Raising a lower bound with batches of operators: 5 electrons in 6 orbitals of the radical [OH][Mg]

The radical HMgO (SMILES [OH][Mg]). It lies along z. We keep 5 electrons in 6 localized ROHF/6-31G* orbitals of the doublet, and freeze the other 16. Filled in the mean field: 1 = px(O), 2 = py(O). Half filled: 3 = sp(Mg). Empty: 4 = px(Mg), 5 = py(Mg), 6 = sp′(Mg).

Let a_p and b_p remove an up and a down electron from orbital p, and E_pq = a_p†a_q + b_p†b_q. Then H = Σ h_pq E_pq + ½ Σ (pq|rs) (E_pq E_rs − δ_qr E_ps) is defined by these rounded integrals, with h_pq = h_qp and (pq|rs) = (qp|rs) = (rs|pq). Any others are set to zero. That can drop small repulsion integrals. With that and the rounding, this H is only a model of the active space. Energies are in millihartree.
h11 = −2555, h22 = −2555, h33 = −1039, h44 = −1063, h55 = −1063, h66 = −1223, h14 = 286, h25 = 286, h36 = −192
(11|11) = 699, (11|22) = 631, (11|33) = 194, (11|44) = 253, (11|55) = 243, (11|66) = 331, (22|22) = 699, (22|33) = 194, (22|44) = 243, (22|55) = 253, (22|66) = 331, (33|33) = 313, (33|44) = 248, (33|55) = 248, (33|66) = 224, (44|44) = 255, (44|55) = 227, (44|66) = 233, (55|55) = 255, (55|66) = 233, (66|66) = 266
(12|12) = 34, (13|13) = 2, (14|14) = 31, (15|15) = 3, (16|16) = 15, (23|23) = 2, (24|24) = 3, (25|25) = 31, (26|26) = 15, (34|34) = 46, (35|35) = 46, (36|36) = 26, (45|45) = 14, (46|46) = 23, (56|56) = 23
(11|14) = −109, (11|25) = −95, (11|36) = 50, (22|14) = −95, (22|25) = −109, (22|36) = 50, (33|14) = 8, (33|25) = 8, (33|36) = −23, (44|25) = −4, (44|36) = 11, (55|14) = −4, (55|36) = 11, (66|14) = −18, (66|25) = −18, (66|36) = 22
(12|15) = −7, (12|24) = −7, (12|45) = 5, (13|16) = 4, (13|34) = 5, (13|46) = 2, (14|25) = 26, (14|36) = −5, (15|24) = 3, (15|45) = 2, (16|34) = 9, (16|46) = 9, (23|26) = 4, (23|35) = 5, (23|56) = 2, (24|45) = 2, (25|36) = −5, (26|35) = 9, (26|56) = 9, (34|46) = 17, (35|56) = 17

E₀ is the lowest energy of this finite-basis H for 5 electrons with total spin 1/2. ⟨H⟩ is linear in the moments γ_pq = ⟨E_pq⟩ and Γ(pq|rs) = ⟨E_pq E_rs⟩ − δ_qr γ_ps, the spin-free one- and two-electron reduced density matrices (RDMs). As H is real, we can take the state to be real, with γ_pq = γ_qp and Γ(pq|rs) = Γ(rs|pq) = Γ(qp|sr). Minimizing ⟨H⟩ over all values of the moments that meet a chosen set of necessary conditions is a semidefinite program, and gives a lower bound (the variational 2-RDM method, or bootstrap).

Our operators are the excitations E_pq, the triplet excitations M_pq = √6 b_p†a_q, the singlet pairs S_pq = b_q a_p + b_p a_q, the triplet pairs T_pq = √6 a_q a_p, the hole pairs S† and T†, and c_p = √2 a_p and c†. The square roots only clear fractions. Averaging a state over all directions of its spin leaves γ and Γ unchanged, so we always do so, for trial states too. Then γ and Γ determine the averages of our operators' products, through ⟨a_p†a_q⟩ = γ_pq/2, ⟨a_p†b_r†b_s a_q⟩ = [2Γ(pq|rs) + Γ(ps|rq)]/6 and ⟨a_p†a_r†a_s a_q⟩ = [Γ(pq|rs) − Γ(ps|rq)]/6, and the same with a and b exchanged.

The N-representability conditions that we impose are:
- Sum rules, two for the number of electrons and one for the total spin: Σ γ_pp = 5, Σ_r Γ(pq|rr) = 4γ_pq and Σ Γ(pq|qp) = −4.
- The square O†O has ⟨O†O⟩ ≥ 0 for every real combination O of the operators in a chosen basis, so that their moment matrix ⟨A†B⟩ is positive semidefinite. It has a block for each type of operator, and the constant 1 counts as type E. Complete blocks give the P (S, T), Q (S†, T†) and G (E, M) conditions.

For a cubic operator O, the three-body terms cancel in the anticommutator {O†, O} = O†O + OO†, which we take as its square. So ⟨{O†, O}⟩ ≥ 0 is one more condition on the same moments (Erdahl). Cubic operators in the basis get blocks of their own, with entries ⟨{A†, B}⟩. The blocks Ec and Ma hold the products E_pq c_r (spin 1/2) and M_pq a_r (spin 3/2), and if complete they give the T2 condition. Sc and Ta hold S_pq c_r (spin 1/2) and T_pq a_r (spin 3/2), and give T1. Not all are independent, as S_pq c_r + S_qr c_p + S_rp c_q = 0.

This H is small enough to diagonalize, so we do that first. To make a trial state, we take the main kets of the exact lowest state, and optimize and round their amplitudes. This trial state, which we don't normalize, gives an upper bound. In its kets, pq creates the singlet pair a_p†b_q† + a_q†b_p†, pp creates a_p†b_p†, and a lone p creates a_p†.
ψ = 1000|11 22 3⟩ − 34|11 23 5⟩ − 34|13 22 4⟩ − 32|11 55 3⟩ − 32|22 44 3⟩ − 29|14 25 3⟩ − 19|11 26 5⟩ − 19|16 22 4⟩ − 13|11 35 2⟩ − 13|11 66 3⟩ − 13|22 34 1⟩ − 13|22 66 3⟩ + 11|11 22 6⟩ + 9|11 25 6⟩ + 9|14 22 6⟩ + 6|14 55 3⟩ + 6|25 44 3⟩ − 5|11 55 6⟩ − 5|22 44 6⟩ + 4|11 33 6⟩ − 4|14 25 6⟩ + 4|22 33 6⟩ + 3|15 34 2⟩ + 3|24 35 1⟩ + |15 46 2⟩
Its energy is U ≈ −6639.682, and its correlation energy, counted from its first ket, is 6.7. The orbitals hold 1.99, 1.99, 1.00, 0.01, 0.01 and 0.00 electrons. By the gap we mean U minus the lower bound, and by a gain or loss a rise or fall of the lower bound. We also use E₀ to judge our progress and decide when to stop.

We start with every linear and quadratic operator in the basis. The bound is then −6640.886.

For a large molecule, one solve for each operator is too slow, so here we add batches of up to 7. A candidate is an operator or small group that would give its block a negative eigenvalue at the minimizer, and its square is that of the lowest eigenvector. In each round we shortlist up to 80 candidates, by cheap estimates that use ψ. Choices are made before rounding, and ties or very near ties are broken arbitrarily. Gains, losses and computed bounds follow from the rounded gaps, so a very small gain or loss shows as zero. Moments, matrix entries, weights and other diagnostics are each rounded from unrounded values, so they can disagree in the last digits, or show as zero when small. Numbers are computed in floating point unless they are called proved. Proved bounds are rounded outwards, and the windows between them come from the printed numbers, as do percentages. By the minimizer we mean the optimal moments, taken near their analytic centre if they aren't unique.

If a square averages to −v at the minimizer, forcing it up to zero should raise the bound by about kv²/2, where k is its stiffness. A new operator often gains more than that, since it allows other squares too. One extra solve gives the stiffness of every square: 1/k = gᵀ(∇²Φ)⁻¹g, where g is the gradient of that average with respect to the independent moments, and Φ = −μ Σ log det is the interior-point solver's barrier, summed over the blocks and scalar inequalities, at the central path's point with μ = gap/200.

Candidates can overlap, if they push the minimizer the same way. With C_ij = g_iᵀ(∇²Φ)⁻¹g_j, the overlap of two is C_ij/√(C_ii C_jj), and a batch's joint estimate is the maximum of w·v − wᵀCw/2 over weights w ≥ 0. We fill batches in several ways: by violation per operator, by estimate per operator, by whatever adds most to the joint estimate per operator, and by estimate within each of the two most promising blocks, if that gives a full batch that is new. To offset the factors √6, we divide the violations in blocks Ma and Ta by 1.5 before comparing them. We then solve again for each batch and keep the best. The gains of single candidates and pairs are shown only for comparison, and the pairs are mostly those with the lowest and highest overlaps.

The dual solution is a certificate: it writes ⟨H⟩ as the bound plus nonnegative terms, such as weighted squares. A term's slack is its value in ψ, so the slacks add up to the gap and show where the bound, or ψ, falls short. In a tight certificate, an operator's square can therefore have a large weight only if the operator nearly annihilates ψ. A certificate's split into squares isn't unique, so squares that we quote in different places can come from different splits.

Round 1. The gap is 1.204.
Slack in each block or other part of the certificate, leaving out any that rounds to zero: E 0.60, M 0.17, S 0.17, S† 0.10, T 0.15, T† 0.01.
Terms with most slack, taking at most one from each block: the square of E11 + E22 + 0.62 E44 − 3.95 + … with weight 188 has 0.33; the square of M14 + M25 − 0.34 M44 − 0.34 M55 + … with weight 32 has 0.12.
The candidates in any of the batches:
add | lowest eigenvector of the enlarged matrix | eigenvalue −v | eigenvector's square in ψ | k | kv²/2 | gain
M42a5 | M42a5 | −0.0015 | 0.0024 | 5000 | 0.006 | 0.005
S11c3, S13c4, S34c1 | 0.7 S13c4 − 0.7 S34c1 + 0.023 S11c3 | −0.0012 | 0.0039 | 3700 | 0.003 | 0.004
S11c4, S66c4 | S11c4 + 0.024 S66c4 | −0.0059 | 0.0010 | 3100 | 0.054 | 0.042
S22c5, S66c5 | S22c5 + 0.024 S66c5 | −0.0059 | 0.0010 | 3100 | 0.054 | 0.042
T12a6, T45a6 | T12a6 + 0.03 T45a6 | −0.0073 | 0.0016 | 7600 | 0.20 | 0.242
Some pairs of them:
one | other | overlap | gain from both
M42a5 | S22c5, S66c5 | 0.43 | 0.042
S11c3, S13c4, S34c1 | T12a6, T45a6 | −0.12 | 0.242
S11c4, S66c4 | T12a6, T45a6 | 0.12 | 0.288
The batches:
filled by | candidates | sum of estimates | joint estimate | gain
most violated | S11c4, S66c4; S22c5, S66c5; T12a6, T45a6; M42a5 | 0.314 | 0.26 | 0.400
highest estimates | T12a6, T45a6; S11c4, S66c4; S22c5, S66c5; M42a5 | 0.314 | 0.26 | 0.400
best joint estimate | T12a6, T45a6; S11c4, S66c4; S22c5, S66c5; M42a5 | 0.314 | 0.26 | 0.400
block Sc only | S11c4, S66c4; S22c5, S66c5; S11c3, S13c4, S34c1 | 0.111 | 0.10 | 0.113
We keep M42a5, S11c4, S22c5, S66c4, S66c5, T12a6 and T45a6.

Round 2. The gap is 0.804.
Terms with most slack: the square of E14 + E25 − 0.83 E11 + 3.23 + … with weight 74 has 0.16; the square of T12a6 + 0.03 T45a6 with weight 60 has 0.09; the square of M16 − 0.82 M13 + 0.3 M46 + 0.05 M34 + … with weight 19 has 0.05.
The candidates in any of the batches:
add | eigenvector | −v | in ψ | k | kv²/2 | gain
S11c3, S16c4, S46c1 | 0.8 S46c1 − 0.6 S16c4 − 0.024 S11c3 | −0.0011 | 0.0030 | 3700 | 0.002 | 0.003
S11c5 | S22c5 − 0.1 S11c5 + … | −0.00043 | 0.00071 | 47000 | 0.004 | 0.009
S12c4 | S22c5 + 0.2 S12c4 + … | −0.00047 | 0.00078 | 48000 | 0.005 | 0.010
S12c5 | S11c4 + 0.2 S12c5 + … | −0.00047 | 0.00078 | 49000 | 0.005 | 0.010
S22c4 | S11c4 − 0.1 S22c4 + … | −0.00043 | 0.00071 | 48000 | 0.004 | 0.009
S25c1 | S11c4 − 0.1 S25c1 + … | −0.00042 | 0.00076 | 47000 | 0.004 | 0.009
S36c4 | S11c4 + 0.021 S36c4 + … | −0.00089 | 0.00065 | 20000 | 0.008 | 0.016
S36c5 | S22c5 + 0.021 S36c5 + … | −0.00089 | 0.00065 | 21000 | 0.008 | 0.016
T12a3 | T12a6 + 0.03 T45a6 − 0.022 T12a3 | −0.0014 | 0.0015 | 24000 | 0.024 | 0.043
T15a6 | T12a6 − 0.3 T15a6 + … | −0.0015 | 0.00078 | 41000 | 0.046 | 0.066
T24a6 | T12a6 + 0.3 T24a6 + … | −0.0015 | 0.00078 | 41000 | 0.046 | 0.066
Some pairs of them:
one | other | overlap | gain from both
S11c3, S16c4, S46c1 | T24a6 | −0.23 | 0.077
S11c5 | S22c4 | 0.67 | 0.013
S12c5 | S25c1 | 0.94 | 0.010
S22c4 | S25c1 | 0.93 | 0.009
The batches:
filled by | candidates | sum of estimates | joint estimate | gain
most violated | T15a6; T24a6; T12a3; S36c4; S36c5; S12c4; S12c5 | 0.142 | 0.079 | 0.132
highest estimates | T24a6; T15a6; T12a3; S36c5; S36c4; S12c5; S12c4 | 0.142 | 0.079 | 0.132
best joint estimate | T24a6; T15a6; S36c5; S36c4; S11c3, S16c4, S46c1 | 0.110 | 0.085 | 0.118
block Sc only | S36c5; S36c4; S12c5; S12c4; S22c4; S11c5; S25c1 | 0.038 | 0.023 | 0.063
We keep S12c4, S12c5, S36c4, S36c5, T12a3, T15a6 and T24a6.

Round 3. The gap is 0.672.
Slack by part: E 0.31, M 0.17, S 0.08, S† 0.02, T 0.01, T† 0.01, Sc 0.02, Ta 0.05.
The candidates in any of the batches:
add | eigenvector | −v | in ψ | k | kv²/2 | gain
S11c5 | 0.7 S12c4 + 0.7 S22c5 + 0.3 S11c5 + … | −0.00020 | 0.00026 | 47000 | 0.001 | 0.007
S13c6 | S11c4 − 0.2 S13c6 + 0.1 S12c5 + … | −0.00028 | 0.00069 | 49000 | 0.002 | 0.005
S22c3, S26c5, S35c2, S56c2 | 0.8 S56c2 − 0.6 S26c5 + 0.3 S35c2 − 0.021 S22c3 | −0.0034 | 0.0025 | 4200 | 0.024 | 0.025
S22c3, S26c5, S56c2 | 0.8 S56c2 − 0.6 S26c5 − 0.022 S22c3 | −0.0028 | 0.0030 | 3800 | 0.015 | 0.014
S22c4 | 0.7 S12c5 + 0.7 S11c4 + 0.3 S22c4 + … | −0.00020 | 0.00026 | 47000 | 0.001 | 0.007
S23c6 | S22c5 − 0.2 S23c6 + 0.1 S12c4 + … | −0.00028 | 0.00069 | 48000 | 0.002 | 0.005
S44c1 | S44c1 + 0.2 S11c4 − 0.05 S12c5 + … | −0.00025 | 0.0015 | 810 | <0.001 | 0.000
S55c2 | S55c2 + 0.2 S22c5 − 0.05 S12c4 + … | −0.00025 | 0.0015 | 800 | <0.001 | 0.000
T13a5 | T12a6 − 0.1 T13a5 + 0.09 T24a6 − 0.07 T15a6 + … | −0.00021 | 0.00041 | 320000 | 0.007 | 0.012
T23a4 | T12a6 + 0.1 T23a4 − 0.09 T15a6 + 0.07 T24a6 + … | −0.00021 | 0.00041 | 320000 | 0.007 | 0.012
Some pairs of them:
one | other | overlap | gain from both
S11c5 | S22c4 | 0.97 | 0.008
S11c5 | S44c1 | −0.15 | 0.007
S44c1 | S55c2 | −0.19 | 0.001
T13a5 | T23a4 | 0.15 | 0.014
The batches:
filled by | candidates | sum of estimates | joint estimate | gain
most violated | S22c3, S26c5, S56c2; S13c6; S23c6; S44c1; S55c2 | 0.019 | 0.018 | 0.024
highest estimates | T13a5; T23a4; S22c3, S26c5, S35c2, S56c2; S13c6 | 0.040 | 0.043 | 0.049
best joint estimate | T13a5; S22c3, S26c5, S35c2, S56c2; T23a4; S11c5 | 0.039 | 0.043 | 0.048
block Sc only | S22c3, S26c5, S35c2, S56c2; S13c6; S23c6; S22c4 | 0.029 | 0.029 | 0.037
We keep S13c6, S22c3, S26c5, S35c2, S56c2, T13a5 and T23a4.

Round 4. The gap is 0.623.
The candidates in any of the batches:
add | eigenvector | −v | in ψ | k | kv²/2 | gain
M11a4, M31a3, M61a3 | M11a4 − 0.021 M31a3 − 0.02 M61a3 | −0.0010 | 0.0025 | 5900 | 0.003 | 0.006
M11a5, M12a4, M21a4, M22a5 | 0.6 M21a4 + 0.5 M12a4 + 0.5 M11a5 − 0.4 M22a5 | −0.00060 | 0.0025 | 12000 | 0.002 | 0.005
S11c3, S16c4, S34c1, S46c1 | 0.7 S46c1 − 0.6 S16c4 + 0.3 S34c1 + 0.03 S56c2 + … | −0.0042 | 0.0026 | 4600 | 0.041 | 0.051
S11c3, S16c4, S46c1 | 0.7 S46c1 − 0.7 S16c4 + 0.03 S56c2 + … | −0.0035 | 0.0030 | 4100 | 0.025 | 0.034
S22c4 | 0.7 S11c4 + 0.6 S12c5 + 0.3 S22c4 − 0.09 S13c6 + … | −0.00017 | 0.00035 | 46000 | 0.001 | 0.004
S22c6 | 0.6 S26c5 − 0.6 S56c2 − 0.5 S35c2 + 0.2 S22c6 + … | −0.00075 | 0.0021 | 40000 | 0.011 | 0.013
S23c5 | 0.6 S35c2 − 0.6 S23c5 + 0.4 S56c2 − 0.3 S26c5 + … | −0.0028 | 0.0035 | 3100 | 0.012 | 0.028
S23c5, S55c3 | 0.7 S23c5 − 0.6 S35c2 − 0.3 S56c2 + 0.2 S26c5 + … | −0.0044 | 0.0025 | 2700 | 0.026 | 0.041
S25c3 | 0.8 S35c2 + 0.4 S56c2 + 0.3 S25c3 − 0.3 S26c5 + … | −0.0015 | 0.0018 | 16000 | 0.018 | 0.028
T14a6 | T14a6 | −0.00089 | 0.0015 | 3800 | 0.002 | 0.002
Some pairs of them:
one | other | overlap | gain from both
M11a5, M12a4, M21a4, M22a5 | S22c4 | −0.54 | 0.012
M11a5, M12a4, M21a4, M22a5 | S23c5 | 0.12 | 0.028
S23c5 | S25c3 | 0.98 | 0.028
S23c5, S55c3 | S25c3 | 0.91 | 0.041
The batches:
filled by | candidates | sum of estimates | joint estimate | gain
most violated | S23c5; S25c3; S11c3, S16c4, S46c1; S22c6; T14a6 | 0.068 | 0.041 | 0.064
highest estimates | S25c3; S23c5, S55c3; S22c6; S11c3, S16c4, S46c1 | 0.080 | 0.050 | 0.076
best joint estimate | S25c3; S11c3, S16c4, S34c1, S46c1; S22c6; S22c4 | 0.071 | 0.062 | 0.091
block Ma only | M11a4, M31a3, M61a3; M11a5, M12a4, M21a4, M22a5 | 0.005 | 0.003 | 0.007
We keep S11c3, S16c4, S22c4, S22c6, S25c3, S34c1 and S46c1.

Round 5. The gap is 0.532.
Terms with most slack: the square of S35c2 + 0.71 S46c1 + 0.67 S56c2 − 0.66 S26c5 + … with weight 16 has 0.10; the square of E25 + 0.97 E14 − 0.67 E11 + 2.51 + … with weight 81 has 0.10.
The candidates in any of the batches:
add | eigenvector | −v | in ψ | k | kv²/2 | gain
S11c6 | 0.6 S16c4 − 0.5 S34c1 − 0.5 S46c1 + 0.3 S11c6 + … | −0.0011 | 0.0020 | 39000 | 0.024 | 0.026
S13c4 | 0.6 S13c4 − 0.6 S34c1 − 0.4 S46c1 + 0.3 S16c4 + … | −0.0032 | 0.0037 | 3300 | 0.017 | 0.036
S13c4, S44c3, S44c6 | 0.7 S13c4 − 0.6 S34c1 + 0.3 S16c4 − 0.2 S46c1 + … | −0.0054 | 0.0020 | 3200 | 0.047 | 0.057
S14c3 | 0.8 S34c1 + 0.4 S46c1 − 0.4 S16c4 + 0.3 S14c3 + … | −0.0017 | 0.0019 | 17000 | 0.025 | 0.036
S15c2 | 0.7 S12c5 + 0.6 S11c4 + 0.4 S22c4 + 0.1 S15c2 + … | −0.00011 | 0.00024 | 330000 | 0.002 | 0.004
S25c1 | 0.6 S12c5 + 0.6 S11c4 + 0.4 S22c4 − 0.2 S25c1 + … | −0.00013 | 0.00030 | 200000 | 0.002 | 0.004
S36c1 | 0.8 S11c4 + 0.5 S12c5 + 0.2 S22c4 − 0.09 S36c1 + … | −0.000057 | 0.00024 | 150000 | <0.001 | 0.002
S44c6 | 0.6 S16c4 − 0.6 S46c1 − 0.5 S34c1 − 0.007 S44c6 + … | −0.00025 | 0.0025 | 66000 | 0.002 | 0.004
S55c2 | S55c2 + 0.2 S22c5 + … | −0.0012 | 0.0014 | 1200 | 0.001 | 0.002
S55c3 | 0.9 S35c2 + 0.4 S25c3 + 0.2 S56c2 + 0.016 S55c3 + … | −0.00071 | 0.0010 | 27000 | 0.007 | 0.014
Some pairs of them:
one | other | overlap | gain from both
S13c4 | S14c3 | 0.98 | 0.036
S13c4, S44c3, S44c6 | S36c1 | −0.07 | 0.059
S14c3 | S55c2 | 0.13 | 0.036
S15c2 | S25c1 | 0.99 | 0.004
The batches:
filled by | candidates | sum of estimates | joint estimate | gain
most violated | S13c4; S14c3; S55c2; S11c6; S55c3; S44c6; S25c1 | 0.078 | 0.042 | 0.070
highest estimates | S14c3; S11c6; S13c4; S55c3; S44c6; S15c2; S25c1 | 0.079 | 0.042 | 0.070
best joint estimate | S14c3; S11c6; S13c4, S44c3, S44c6; S55c3; S36c1 | 0.103 | 0.068 | 0.087
We keep S11c6, S13c4, S14c3, S36c1, S44c3, S44c6 and S55c3.

With 35 operators added, the bound is −6640.127 and the gap is 0.445. We stop here, because none of the batches that we try next would close even a twentieth of the gap.

Gains from completing one block: Ec → 0.277; Ma → 0.000; Sc → 0.034; Ta → 0.001.
Completing every cubic block would leave a gap of 0.168.

Call an orbital full if it holds over 1.5 electrons in ψ, empty if under 0.5, and otherwise half-full. This is what the bound loses when a whole class of operators is taken out of the basis, leaving aside the constant and any linear operators:
block | takes electrons from | puts them into | operators | loss
Ma | empty, full | empty | 1 | 0.000
Sc | full, full, half-full | – | 2 | 0.126
Sc | empty, full, full | – | 7 | 0.229
Sc | empty, full, half-full | – | 7 | 0.150
Sc | empty, empty, full | – | 4 | 0.134
Sc | empty, empty, half-full | – | 4 | 0.050
Sc | empty, empty, empty | – | 3 | 0.037
Ta | full, full, half-full | – | 1 | 0.064
Ta | empty, full, full | – | 1 | 0.363
Ta | empty, full, half-full | – | 2 | 0.044
Ta | empty, empty, full | – | 2 | 0.045
Ta | empty, empty, empty | – | 1 | 0.224

The sum-of-squares certificate for the conditions that we chose, rounded to rational numbers and verified in exact arithmetic, proves E₀ ≥ −6640.127. These are some of its main squares:
weight | operator | slack
101 | E14 + 0.62 E25 − 0.53 E22 + 1.94 + … | 0.074
102 | S34c1 + 0.92 S14c3 + 0.88 S13c4 − 0.07 S16c4 + … | 0.004
92 | T12a6 − 0.09 T13a5 + 0.08 T24a6 − 0.07 T15a6 + … | 0.033
36 | S12c5 + 0.81 S11c4 + 0.47 S22c4 − 0.07 S13c6 + … | 0.010
22 | S35c2 − 0.58 S26c5 + 0.55 S56c2 + 0.32 S25c3 + … | 0.064
20 | S13c4 + 0.66 S14c3 + 0.53 S16c4 − 0.53 S46c1 + … | 0.043
Since S35c2 takes an electron from the nearly empty py(Mg), and its adjoint puts an electron into the nearly full py(O), both nearly annihilate ψ, and its square averages to only 0.0040 there.
Since S13c4 takes an electron from the nearly empty px(Mg), and its adjoint puts an electron into the nearly full px(O), both nearly annihilate ψ, and its square averages to only 0.012 there.

With the trial state, we have proved −6640.127 ≤ E₀ ≤ −6639.681, a window of 0.446, or 6.7% of ψ's correlation energy. Our earlier diagonalization gave E₀ ≈ −6639.706, so the lower bound is off by 0.421 and the upper by 0.025.